Free energy of a spin-1/2 Heisenberg cluster on an open chain of 10

Quantum spins a, b, c, d, e, f, g, h, i, j of size 1/2 have H = ΣJ S·S′ = a·b + c·d + e·f + g·h + i·j + 2 (b·c + d·e + f·g + h·i). With ħ and Boltzmann's constant 1, bound F = −T ln Z at T = 1.

Bounds are rounded outwards (lower ones down, upper ones up), and the gaps between them come from the printed numbers.

There are 2¹⁰ = 1024 states. With X = S(S + 1) = 3/4, the means mₙ of Hⁿ over them are m₁ = 0, m₂ = ΣJ²XX′/3 = (5×(3/4)² + 4×4×(3/4)²)/3 = 63/16 and, with no triangles, m₃ = −ΣJ³XX′/6 = −(5×(3/4)² + 4×8×(3/4)²)/6 = −111/32. Exact integer traces give the next ones as 10725/256, −28095/256, 3111171/4096, −26868597/8192.

Adding angular momenta, a·b ≥ −3/4, 2 b·c ≥ −3/2, c·d ≥ −3/4, 2 d·e ≥ −3/2, e·f ≥ −3/4, 2 f·g ≥ −3/2, g·h ≥ −3/4, 2 h·i ≥ −3/2 and i·j ≥ −3/4, so H ≥ −39/4. Parallel spins give the ceiling 13/4.

Z/1024 is the mean over the spectrum of φ(x) = exp(−x), whose derivatives alternate in sign. A Gauss, Radau or Lobatto rule replaces the spectrum by a few weighted nodes with the same first K moments. It fixes none, one or both of those two ends as nodes, and the others are the roots of an orthogonal polynomial. By Hermite's remainder it overestimates Z if it has a node at −39/4, and otherwise underestimates it.
K = 2: Radau gives (7/176) φ(−39/4) + (169/176) φ(21/52) ≈ 682.3 + 0.6, so F ≥ −13.458.
   Radau gives (169/232) φ(−63/52) + (63/232) φ(13/4) ≈ 2.447 + 0.011, so F ≤ −7.830.
K = 3: Lobatto gives 0.011567 φ(−39/4) + 0.76585 φ(−59/74) + 0.22258 φ(13/4) ≈ 198.4 + 1.7 + 0.009, so F ≥ −12.231.
   Gauss, from the roots of 336x² + 296x − 1323, gives 0.39165 φ(−2.4731) + 0.60835 φ(1.592) ≈ 4.645 + 0.124, so F ≤ −8.493.
K = 4: Radau, from the roots of 36976x² + 6688x − 135139, gives 0.003154 φ(−39/4) + 0.4668 φ(−2.004) + 0.5300 φ(1.823) ≈ 54.10 + 3.46 + 0.09, so F ≥ −10.986.
   Radau, from the roots of 12752x² + 37120x − 18849, gives 0.21448 φ(−3.3519) + 0.6529 φ(0.4410) + 0.1326 φ(13/4) ≈ 6.125 + 0.420 + 0.005, so F ≤ −8.810.
K = 5: Lobatto, from the roots of 1108624x² + 2379768x − 2314265, gives 0.0010987 φ(−39/4) + 0.2790 φ(−2.873) + 0.6053 φ(0.7266) + 0.1146 φ(13/4) ≈ 18.847 + 4.936 + 0.293 + 0.004, so F ≥ −10.113.
   Gauss, from the roots of x³ + 2.53616x² − 8.40565x − 6.51737, gives 0.10461 φ(−4.1754) + 0.5471 φ(−0.6746) + 0.3483 φ(2.314) ≈ 6.807 + 1.074 + 0.034, so F ≤ −9.000.
K = 6: Radau, from the roots of x³ + 1.6571x² − 8.5646x − 3.3046, gives 0.00036065 φ(−39/4) + 0.14581 φ(−3.7204) + 0.54674 φ(−0.36568) + 0.30709 φ(2.4290) ≈ 6.19 + 6.02 + 0.79 + 0.03, so F ≥ −9.499.
   Radau, from the roots of x³ + 4.79699x² − 1.82457x − 9.85915, gives 0.0576868 φ(−4.74346) + 0.41864 φ(−1.4687) + 0.4433 φ(1.415) + 0.08034 φ(13/4) ≈ 6.624 + 1.818 + 0.108 + 0.003, so F ≤ −9.077.

Twenty traces took 0.7 s. Gaps are relative to −T ln 1024 − F, which is 2.20 at the last row's midpoint, and some odd K are skipped.
K | F ≥ | F ≤ | gap
6 | −9.499 | −9.077 | 19%
7 | −9.262 | −9.116 | 6.6%
8 | −9.166 | −9.128 | 1.7%
9 | −9.1416 | −9.1322 | 0.43%
10 | −9.1356 | −9.1334 | 0.10%
12 | −9.133720 | −9.133663 | 0.0026%
14 | −9.1336715 | −9.1336703 | 5.5×10⁻⁵%
For the lower bound at K = 6, the floor −6.42 from a certified diagonalization gives −9.180.

Lieb's coherent-state bounds put Z/1024 between those of classical spins of lengths S and S + 1. On this tree they are products of sinh(u)/u over bonds, where u is |J|/T times the two lengths. The shorter spins have u = 1/4 (×5), 1/2 (×4) and the longer ones 9/4 (×5), 9/2 (×4), so −19.82 ≤ F ≤ −7.14.

The susceptibility has χT = tr M²e^(−H/T)/Z, with M = ΣSᶻ. The same rules bound that trace, on the spectrum weighted by M², and it is divided by the opposite bound on Z. The mean of M² over all states is ΣX/3 = 5/2, that of M²H is (2/9)ΣJXX′ = 13/8, and higher powers of H give 305/32, 1105/128, 40773/512, 22173/2048. With K = 12:
T | F ≥ | F ≤ | χT ≥ | χT ≤
4 | −28.251 | −28.250 | 2.089 | 2.090
2 | −14.956 | −14.955 | 1.696 | 1.697
1 | −9.134 | −9.133 | 1.088 | 1.089
1/2 | −7.27 | −7.22 | 0.55 | 0.70
1/4 | −7.94 | −6.74 | 0.003 | no useful bound